A sum of squares for a Heisenberg magnet on an infinite chain of linked squares

Site i has spin sᵢ and spin vector Sᵢ (ħ = 1). H is the sum of h over all shifts of the site numbers by multiples of 4. Enclose the ground-state energy per cell, e₀, for
  (a) h = S₁·S₂ + 2S₁·S₃ + 2S₂·S₄ + 2S₃·S₄ + 2S₄·S₅, with all spins 1/2
  (b) h = 3S₁·S₂ + 3S₁·S₃ + 2S₂·S₄ + 2S₃·S₄ + 3S₄·S₅, with all spins 1/2

Bounds are rounded outwards (lower ones down, upper ones up). Percentages come from the rounded numbers as printed.

(a) The aim is to write the energy as a constant plus squares A†A, whose means cannot be negative. Write [i j] for 4Sᵢ·Sⱼ. For spins ½, [i j]² = 3 − 2[i j] and [i j][j k] + [j k][i j] = 2[i k]. H is unchanged by shifts. Average the ground state over them, and write ≃ between operators that then have equal means. Let K = 4h = [1 2] + 2[1 3] + 2[2 4] + 2[3 4] + 2[4 5], and take
  A₁ = 7 + [4 5] + [5 6] + 2[5 7]
    A₁² = 67 + 12[4 5] + 12[5 6] + 20[5 7] + 2[4 6] + 4[4 7] + 4[6 7] ≃ 67 + 12[4 5] + 12[1 2] + 20[1 3] + 2[4 6] + 4[4 7] + 4[2 3]
  A₂ = 2[1 2] + 5[2 3] − 2[2 5]
    A₂² = 99 − 8[1 2] + 20[1 3] − 8[1 5] − 50[2 3] − 20[3 5] − 8[2 5]
  A₃ = 8 + [1 4] + 2[2 4] + 2[3 4] + [4 5]
    A₃² = 94 + 14[1 4] + 24[2 4] + 24[3 4] + 14[4 5] + 4[1 2] + 4[1 3] + 2[1 5] + 8[2 3] + 4[2 5] + 4[3 5]
Let W = 4A₁² + A₂² + 5A₃², and compare it with the energy term by term:
operator | coefficient in W | in 60K
[1 2] | 4·12 − 8 + 5·4 = 60 | 60
[1 3] | 4·20 + 20 + 5·4 = 120 | 120
[2 4] | 5·24 = 120 | 120
[3 4] | 5·24 = 120 | 120
[4 5] | 4·12 + 5·14 = 118 | 120
[4 6] | 4·2 = 8 | 0
[4 7] | 4·4 = 16 | 0
[2 3] | 4·4 − 50 + 5·8 = 6 | 0
[1 5] | −8 + 5·2 = 2 | 0
[3 5] | −20 + 5·4 = 0 | 0
[2 5] | −8 + 5·4 = 12 | 0
[1 4] | 5·14 = 70 | 0
1 | 4·67 + 99 + 5·94 = 837 | 0
So 60K ≃ W − 837 + 2[4 5] − 8[4 6] − 16[4 7] − 6[2 3] − 2[1 5] − 12[2 5] − 70[1 4]. As ⟨W⟩ ≥ 0 and each bracket is −3 or 1, 4e₀ ≥ (−837 − 6 − 8 − 16 − 6 − 2 − 12 − 70)/60 = −15.95.

For an upper bound, take the state, repeated every four sites, with
  S₁ + S₄ (spin 1) and S₂ + S₃ (spin 1) coupled to spin 0, with scalar product −2
In a group of sites at its largest spin p, Sᵢ acts as sᵢ/p times the group's spin, and an inner bond gives sᵢsⱼ. A bond between separate factors of the state gives ⟨Sᵢᶻ⟩⟨Sⱼᶻ⟩. This gives ⟨h⟩ = −1/2 + 2·(−1/2) + 2·(−1/2) + 2·(−1/2) = −7/2 = −3.5.

Hence −3.9875 ≤ e₀ ≤ −3.5, a gap of 14% of the trial energy's depth below the spectrum's mean (at 0). A ring of 12 sites gives −3.751 (uncertified).

(b) Average as before. Let K = 4h = 3[1 2] + 3[1 3] + 2[2 4] + 2[3 4] + 3[4 5], and take
  A₁ = 8 + [4 5] + 2[5 6] + 2[5 7]
    A₁² = 91 + 14[4 5] + 24[5 6] + 24[5 7] + 4[4 6] + 4[4 7] + 8[6 7] ≃ 91 + 14[4 5] + 24[1 2] + 24[1 3] + 4[4 6] + 4[4 7] + 8[2 3]
  A₂ = 8 + 2[2 4] + 2[3 4] + [4 5]
    A₂² = 91 + 24[2 4] + 24[3 4] + 14[4 5] + 8[2 3] + 4[2 5] + 4[3 5]
Let W = 3A₁² + 2A₂²:
operator | in W | in 24K
[1 2] | 3·24 = 72 | 72
[1 3] | 3·24 = 72 | 72
[2 4] | 2·24 = 48 | 48
[3 4] | 2·24 = 48 | 48
[4 5] | 3·14 + 2·14 = 70 | 72
[4 6] | 3·4 = 12 | 0
[4 7] | 3·4 = 12 | 0
[2 3] | 3·8 + 2·8 = 40 | 0
[2 5] | 2·4 = 8 | 0
[3 5] | 2·4 = 8 | 0
1 | 3·91 + 2·91 = 455 | 0
So 24K ≃ W − 455 + 2[4 5] − 12[4 6] − 12[4 7] − 40[2 3] − 8[2 5] − 8[3 5]. Thus 4e₀ ≥ (−455 − 6 − 12 − 12 − 40 − 8 − 8)/24 = −541/24 ≥ −22.5417.

For an upper bound, take the state, repeated every four sites, with
  S₁ + S₄ (spin 1) and S₂ + S₃ (spin 1) coupled to spin 0, with scalar product −2
This gives ⟨h⟩ = 3·(−1/2) + 3·(−1/2) + 2·(−1/2) + 2·(−1/2) = −5.

Hence −5.6355 ≤ e₀ ≤ −5, a gap of 13% of the trial energy's depth below the spectrum's mean (at 0). A ring of 12 sites gives −5.316.